Weighted clusters for the transverse-field Ising ferromagnet on the square-hexagon-dodecagon lattice with the short diagonals of its dodecagons, J = (−1, −1, −1, −1), h = 2

Spins 1/2 with Pauli matrices X, Y, Z sit on the infinite square-hexagon-dodecagon lattice with the short diagonals of its dodecagons. Its 2D cell has twelve sites (A1 to A12), and A9(1,0) is A9 shifted by (1,0) cells. Each cell's 30 bonds form four symmetry classes:
class 1, J₁ = −1: A1–A9(1,0), A2–A12(1,0), A3–A11(1,−1), A4–A10(0,1), A5–A6(−1,1), A7–A8(0,−1) (making dimers)
class 2, J₂ = −1: A1–A2, A3–A6, A4–A8, A5–A11, A7–A10, A9–A12 (making dimers)
class 3, J₃ = −1: A1–A3, A2–A8, A4–A11, A5–A12, A6–A7, A9–A10 (making dimers)
class 4, J₄ = −1: A1–A6, A1–A8, A2–A3, A2–A4, A3–A7, A4–A5, A5–A9, A6–A10, A7–A9, A8–A11, A10–A12, A11–A12 (short diagonals, making hexagons)
H = Σ J ZᵢZⱼ − h Σ Xᵢ counts each bond once, with h = 2. Bound the ground-state energy per site, e.

Bounds are rounded outwards (lower ones down, upper ones up). Gaps and percentages come from the printed numbers.

Let z₁, z₂, z₃, z₄ be the means of ⟨ZZ⟩ over each class and x that of ⟨X⟩ over the sites. Then e = −0.5 z₁ − 0.5 z₂ − 0.5 z₃ − z₄ − 2x. A site's X term anticommutes with its half of its bonds, of norm 2.5. Their squares add, so e ≥ −√(2² + 2.5²) ≥ −3.2016.

Any state bounds e from above. These repeat a unit along the given cell vectors, perhaps with commuting or disjoint gates on top, so that interval arithmetic can evaluate them on the infinite lattice.
optimized unit | repeated by | e ≤
twelve unentangled spins | (1,0) (0,1) | −2.9 + 10⁻⁶
twelve spins with 30 commuting gates exp(−iθSᶻSᶻ), one a bond, in local axes | (1,0) (0,1) | −2.9041
two 12-site clusters | (1,0) (1,−2) | −2.9034
two 12-site clusters joined by six 4-site gates | (1,0) (1,−2) | −2.9043

For Anderson's cluster bound, spread one cell's total couplings, −6 for z₁, −6 for z₂, −6 for z₃, −12 for z₄ and −24 for x, over the matching terms in a cluster, to make an operator W. Averaged over its symmetry copies, ⟨W⟩ = 12e in the ground state, so e ≥ λ/12 for its lowest eigenvalue λ. The weights can be tuned, and other terms added with weights that cancel over equivalent places, since neither changes that average. These are five of 35 clusters tried with tuned weights, each the best trade-off of bound and simplicity in its size range, except III, picked as a weaker contrast:
I, a class-3 bond with four of its six neighbours: A1, A3, A2, A6, A9(1,0), A11(1,−1)
II, a class-3 bond with its six neighbours: A1, A3, A2, A6, A9(1,0), A11(1,−1), A7, A8
III, a hexagon with two of its 14 neighbours: A1, A8, A7(0,1), A6(0,1), A5(1,0), A9(1,0), A2, A12(1,0)
IV, a class-2 bond with its six neighbours and two further sites: A1, A2, A9(1,0), A12(1,0), A3, A8, A4, A6, A7, A11
V, a square with its eight neighbours: A1, A2, A12(1,0), A9(1,0), A3, A8, A5(1,0), A10(1,0), A4, A6, A7(1,0), A11(1,0)

The table has certified lower bounds on e, with the number of free weights in brackets. The gap is from a row's best bound to the best trial state's energy, relative to that energy's magnitude, 2.9043.
cluster | sites | bonds by class | equal weights | tuned weights | added pair terms | added three-site terms | gap | seconds
I | 6 | 2+2+1+2 | −3.0794 | −2.9212 (2) | none free | none free | 0.58% | 0.2
II | 8 | 2+2+3+4 | −3.0103 | −2.9092 (5) | −2.9083 (9) | −2.9081 (23) | 0.13% | 0.8
III | 8 | 4+2+3+2 | −2.9915 | −2.9198 (6) | −2.9179 (21) | −2.9175 (74) | 0.45% | 2
IV | 10 | 2+4+4+6 | −2.9558 | −2.9070 (9) | −2.9058 (28) | −2.9055 (112) | 0.041% | 35
V | 12 | 2+6+4+8 | −2.9913 | −2.9061 (4) | −2.9052 (8) | not run | 0.031% | 3
On V, tuned weights close 98% of the gap from −2.9913 and added pair terms 1.0%.

Number the sites of II from 1 to 8. Each row's terms share its weight evenly.
for | terms | equal weight | mean in a ground state of that W | tuned weight
z₁ | 1–5, 2–6 | −6 | 0.666 | −6
z₂ | 1–3, 2–4 | −6 | 0.884 | −6
z₃ | 1–2 | −2 | 0.919 | −5
z₃ | 3–8, 4–7 | −4 | 0.775 | −1
z₄ | 1–4, 2–3 | −6 | 0.882 | −6.5
z₄ | 1–8, 2–7 | −6 | 0.806 | −5.5
x | 1, 2 | −6 | 0.276 | −13.8
x | 3, 4 | −6 | 0.398 | −5.4
x | 5, 6 | −6 | 0.731 | −2.3
x | 7, 8 | −6 | 0.555 | −2.5
Equal weights let x be 0.276 on site 1 but 0.731 on the equivalent site 5. Tuning gives these two terms the weights −6.9 and −1.2, and both means become 0.423 in a mixture of the tuned W's lowest states. With these rounded weights, interval Cholesky factorization proves W ≥ −34.9094, so e ≥ −2.9092.

That optimum still tells apart operators that the lattice makes equivalent. Added terms equalize the set below, the best of up to four tried, using one of the four further free weights.
added terms | mean beforehand | weight
Y₁Y₂ | −0.041 | −1.2
Y₃Y₈, Y₄Y₇ | −0.027 | 1.2
The ten earlier weights are now −6, −6, −10.8, 4.8, −5.5, −6.5, −18.5, −2.6, −2.3, −0.6. With this rounding, W ≥ −34.9003, so e ≥ −2.9084, a gain of 0.0008. The table's −2.9083 comes from a separate certificate, with all nine free weights tuned to seven decimals.

The best lower bound is the table's entry for V with added pair terms, whose certificate isn't printed. So −2.9052 ≤ e ≤ −2.9043. Quantum Monte Carlo on 768 sites at temperature 1/10 gives an uncertified −2.9048 ± 0.0004.

Retuning cluster IV, without added terms, at other values of h gives these bounds, beside some of its uncertified means:
h | e ≥ | x
0.5 | −2.5251 | 0.10
1 | −2.6004 | 0.20
1.5 | −2.7270 | 0.31
2.5 | −3.1460 | 0.54
3 | −3.4539 | 0.69
4 | −4.2566 | 0.88
Used as a trial state at another h, the original ground state has energy e + (−x)(h − 2), which can't be below that row's bound. Since e ≤ −2.9043, h = 2.5 gives x ≤ (−3.1460 + 2.9043)/(−0.5) ≤ 0.484 and h = 1.5 gives x ≥ (−2.7270 + 2.9043)/0.5 ≥ 0.354.